Bound states of a waveguide junction with three leads

· · · · · · A · ↑
· ↑ · B · C D E F
· G H I J K · · ·
← L · M · N O · ·
· · · P · · · · ·

The lettered columns are 2, 1, 1, 1, 1, 2, 2 and 2 wide, and the rows, from the top, 1, 2, 2, 1 and 2 high. Each arrow continues its row or column to infinity. With hard walls, bound the eigenvalues λₙ of −∇² below the continuum.

Bounds are rounded outwards (lower ones down, upper ones up). Gaps and binding energies come from the printed numbers.

The leads are 1 and 2 wide, so the continuum's edge is π²/4 = 2.467401. Hersch's method gives each shared border its own number p, and adds p∫ψ² over that border to the energy on one side and −p∫ψ² on the other, which changes nothing in total. Each piece then separates into intervals with these Robin coefficients at their ends (∞ at walls), and λ₁ is at least the lowest piece's level. The table gives each interval's two coefficients and its ground state, with rounded constants and coordinates measured within the piece, and adds up the exact levels, each rounded down.

piece | x ends: ground state | y ends: ground state | level ≥
A | (∞, ∞): sin(πx/2) | (−1.2, ∞): sinh(0.790(1−y)) | 2.467 − 0.625 = 1.842
B | (∞, ∞): sin(πx) | (−2.8, ∞): sinh(2.80(2−y)) | 9.869 − 7.840 = 2.029
C | (∞, −0.3): sin(1.35x) | (−0.5, ∞): (2−y) | 1.829
D | (0.3, 0.7): cos(0.637x − 0.44) | (∞, 1.2): sin(1.18y) | 0.405 + 1.396 = 1.801
E | (−0.7, 0): cosh(0.768(2−x)) | (∞, ∞): sin(πy/2) | −0.590 + 2.467 = 1.877
F | (0, ∞): cos(πx/4) | (∞, 0.82): sin(1.10y) | 0.616 + 1.220 = 1.836
G | (∞, 0.6): sin(1.05x) | (1, 0.82): cos(0.829y − 0.88) | 1.093 + 0.687 = 1.780
H | (−0.6, 0.1): cosh(0.816(1−x) + 0.12) | (∞, ∞): sin(πy/2) | −0.667 + 2.467 = 1.800
I | (−0.1, 0.7): cos(0.663x + 0.15) | (2.8, 2.8): sin(1.17y + 0.40) | 0.439 + 1.377 = 1.816
J | (−0.7, 0.6): cosh(0.733(1−x) + 1.2) | (∞, ∞): sin(πy/2) | −0.538 + 2.467 = 1.929
K | (−0.6, ∞): sin(1.05(1−x)) | (2.1, 0.5): sin(0.856y + 0.39) | 1.108 + 0.732 = 1.840
L | (2.84, ∞): sin(1.35(2−x)) | (∞, −1): y | 1.819
M | (∞, ∞): sin(πx) | (2.8, −2.8): exp(2.8y) | 9.869 − 7.840 = 2.029
N | (∞, 2.8): sin(2.43x) | (∞, −2.1): sinh(2.03y) | 5.892 − 4.116 = 1.776
O | (−2.8, ∞): sinh(2.80(2−x)) | (∞, ∞): sin(πy) | −7.840 + 9.869 = 2.029
P | (∞, ∞): sin(πx) | (∞, −2.8): sinh(2.80y) | 9.869 − 7.840 = 2.029

The lead at L, with p = −2.84, has π² − 2.84² ≥ 1.804 and the leads at F and G, with p = −0.82, have π²/4 − 0.82² ≥ 1.795. So λ₁ ≥ 1.776.

Cutting off a lead 1.5 widths down with a Robin wall of coefficient κ leaves a tail that costs at least its threshold minus κ². So λₙ is at least the smaller of that and the cut region's n-th level, which finite elements bound by Lehmann–Goerisch. The same functions, with tails that decay at the rate κ, give upper bounds. Binding is the edge minus the upper bound.

n | widest lead's κ | lower | upper | binding/edge | gap/binding
1 | 0.6877 | 1.99426 | 1.99434 | 19.2% | 0.017%
2 | 0.5778 | 2.13331 | 2.13342 | 13.5% | 0.033%
3 | 0.3055 | 2.37388 | 2.37399 | 3.79% | 0.12%

Neumann cuts at the arrows' tails (Robin ones in narrower leads) leave level 4 at or above 2.669, so exactly three levels lie below the edge. The maps give the trial probabilities in percent (uncertified), with the sign of ψ, or ± where both signs matter.

n = 1, with 11% in the leads:
 ·  ·  ·  ·  · <1  ·  ·
 ·  · <1  · <1 <1 <1 <1
56 17  9  3 <1  ·  ·  ·
 4  · <1  · <1 <1  ·  ·
 ·  · <1  ·  ·  ·  ·  ·

n = 2, with 4% in the leads:
  ·   ·   ·   ·   ·  +5   ·   ·
  ·   ·  <1   ·  +4 +55 +22 +10
 <1  <1  <1  <1  <1   ·   ·   ·
 <1   ·  <1   ·  <1  <1   ·   ·
  ·   ·  <1   ·   ·   ·   ·   ·

n = 3, with 36% in the leads:
  ·   ·   ·   ·   ·  −2   ·   ·
  ·   ·  <1   ·  −2 −16  ±7 +37
 <1  <1  <1  <1  <1   ·   ·   ·
 <1   ·  <1   ·  <1  <1   ·   ·
  ·   ·  <1   ·   ·   ·   ·   ·